The second electron miniband of a nonpolar GaN/AlGaN superlattice with seven layers in 10.8 nm

At zero in-plane momentum, an electron's envelope u(z) has H = −(d/dz) p (d/dz) + V, with p = (38.1/m) meV nm² for a relative mass m. These model layers repeat without end:

layer | material | d (nm) | V (meV) | m
1 | Al0.5Ga0.5N | 0.8 | 850 | 0.26
2 | GaN | 2.5 | 0 | 0.2
3 | Al0.5Ga0.5N | 0.5 | 850 | 0.26
4 | GaN | 2.5 | 0 | 0.2
5 | Al0.5Ga0.5N | 0.5 | 850 | 0.26
6 | GaN | 3.5 | 0 | 0.2
7 | Al0.1Ga0.9N | 0.5 | 160 | 0.21

Enclose miniband 2 for all Bloch vectors, in meV.

All bounds are rounded outwards (lower ones down, upper ones up). Widths, gaps and percentages come from the printed bounds.

A free (Neumann) cut lets u jump, so it can only lower the levels. A hard (Dirichlet) one forces u = 0, and can only raise them. Neither leaves any dependence on the Bloch vector. Cutting all seven interfaces leaves boxes with levels V + p(jπ/d)², from j = 0 if free and j = 1 if hard. Here p ≈ 146.54, 190.5, 146.54, 190.5, 146.54, 190.5, 181.43 and pπ²/d² ≈ 2260, 300.8, 5785, 300.8, 5785, 153.5, 7163. Rounded outwards, the free levels start 0, 0, 0 and the hard ones 154, 301, 301.

Cutting through the middles of layers 1, 3 and 5 leaves three wells.

between layers | lowest free levels ≥ | lowest hard levels ≤
1 and 3 | 108.5 | 184.9, 743.6
3 and 5 | 97.7, 438.1 | 198.5
5 and 1 | 63.9, 259.3 | 90.3, 359.1

Sorted, these put miniband 2 in [97.7, 184.9] and miniband 3 above 108.5, which doesn't separate them.

Each level is certified by a count. A layer's solution with end values u and w gives ⟨H − E⟩ = a(u² + w²) − 2buw, where q = √(|E − V|/p), a = pq cot qd and b = pq/sin qd (hyperbolic if E < V). Adding these forms gives an exact Schur complement, a cyclic matrix in which neighbouring interfaces couple by −b (the last by +b if u is antiperiodic). So the levels below E number Σ ⌊qd/π⌋, over layers with E > V, plus that matrix's negative pivots (Wittrick–Williams).

By Floquet theory the bottom of miniband 2 is the second antiperiodic level. At E = 116.5, with p and q unrounded in the later columns:

layer | E − V | q | qd | a | b
1 | −733.5 | 2.2373 | 1.790 | 346.66 | 112.63
2 | 116.5 | 0.7820 | 1.955 | −60.24 | 160.69
3 | −733.5 | 2.2373 | 1.119 | 406.21 | 239.83
4 | 116.5 | 0.7820 | 1.955 | −60.24 | 160.69
5 | −733.5 | 2.2373 | 1.119 | 406.21 | 239.83
6 | 116.5 | 0.7820 | 2.737 | −347.95 | 378.50
7 | −43.5 | 0.4897 | 0.245 | 370.08 | 359.26

From the interface before layer 1, the diagonal is 716.74, 286.42, 345.97, 345.97, 345.97, 58.26, 22.13 and the corner entry 359.26. These rounded entries have pivots 717, 269, 250, 116, 123, −410, 6.6, of the same signs as the exact ones, so the count is 0 + 1 = 1 and the bottom is above 116.5.

The top of miniband 2 is the second periodic level. At E = 121.9:

layer | E − V | q | qd | a | b
1 | −728.1 | 2.2290 | 1.783 | 345.64 | 113.01
2 | 121.9 | 0.7999 | 2.000 | −69.71 | 167.58
3 | −728.1 | 2.2290 | 1.115 | 405.44 | 240.17
4 | 121.9 | 0.7999 | 2.000 | −69.71 | 167.58
5 | −728.1 | 2.2290 | 1.115 | 405.44 | 240.17
6 | 121.9 | 0.7999 | 2.800 | −428.31 | 454.61
7 | −38.1 | 0.4583 | 0.229 | 369.19 | 359.70

From the interface before layer 1, the diagonal is 714.83, 275.93, 335.73, 335.73, 335.73, −22.87, −59.12 and the corner entry −359.70. These rounded entries have pivots 715, 258, 227, 81.5, −8.8, 6568, −6.2, of the same signs as the exact ones, so the count is 0 + 2 = 2 and the top is below 121.9.

Bisecting on the same count gives the levels for each choice of cut:

cut at | bottom ≥ | top ≤ | excess over the last row's width | time
every interface | 0 | 301 | 5633% | –
every barrier | 97.7 | 184.9 | 1561% | 0.3 s
middle of layer 1 only | 113.2 | 123.7 | 100% | 49 ms on average
middle of layer 2 only | 110.0 | 139.6 | 464% | –
middle of layer 3 only | 116.5 | 162.1 | 769% | –
middle of layer 4 only | 109.0 | 140.3 | 496% | –
middle of layer 5 only | 104.8 | 125.8 | 300% | –
middle of layer 6 only | 77.8 | 161.9 | 1502% | –
middle of layer 7 only | 116.00 | 123.51 | 43% | –
no cut | 116.59 | 121.84 | – | 56 ms

The free cut in layer 5 loses about 12 at the bottom. Adding γu² just after it and subtracting γu² just before it changes nothing in the uncut crystal, but makes the bound 113.95 at γ = −140, 116.59 at γ = −280 and 99.94 at γ = −560 meV nm. These γ are chosen from the uncut crystal's edge state, as about half, once and twice its p(du/dz)/u ≈ −278 there.

With no cut, the bottom is also at most 116.60 and the top at least 121.83, so the width lies in [5.23, 5.25]. Miniband 1 ends in [73.56, 73.57], so the gap below lies in [43.02, 43.04]. Miniband 3 starts in [162.39, 162.40], so the gap above lies in [40.55, 40.57].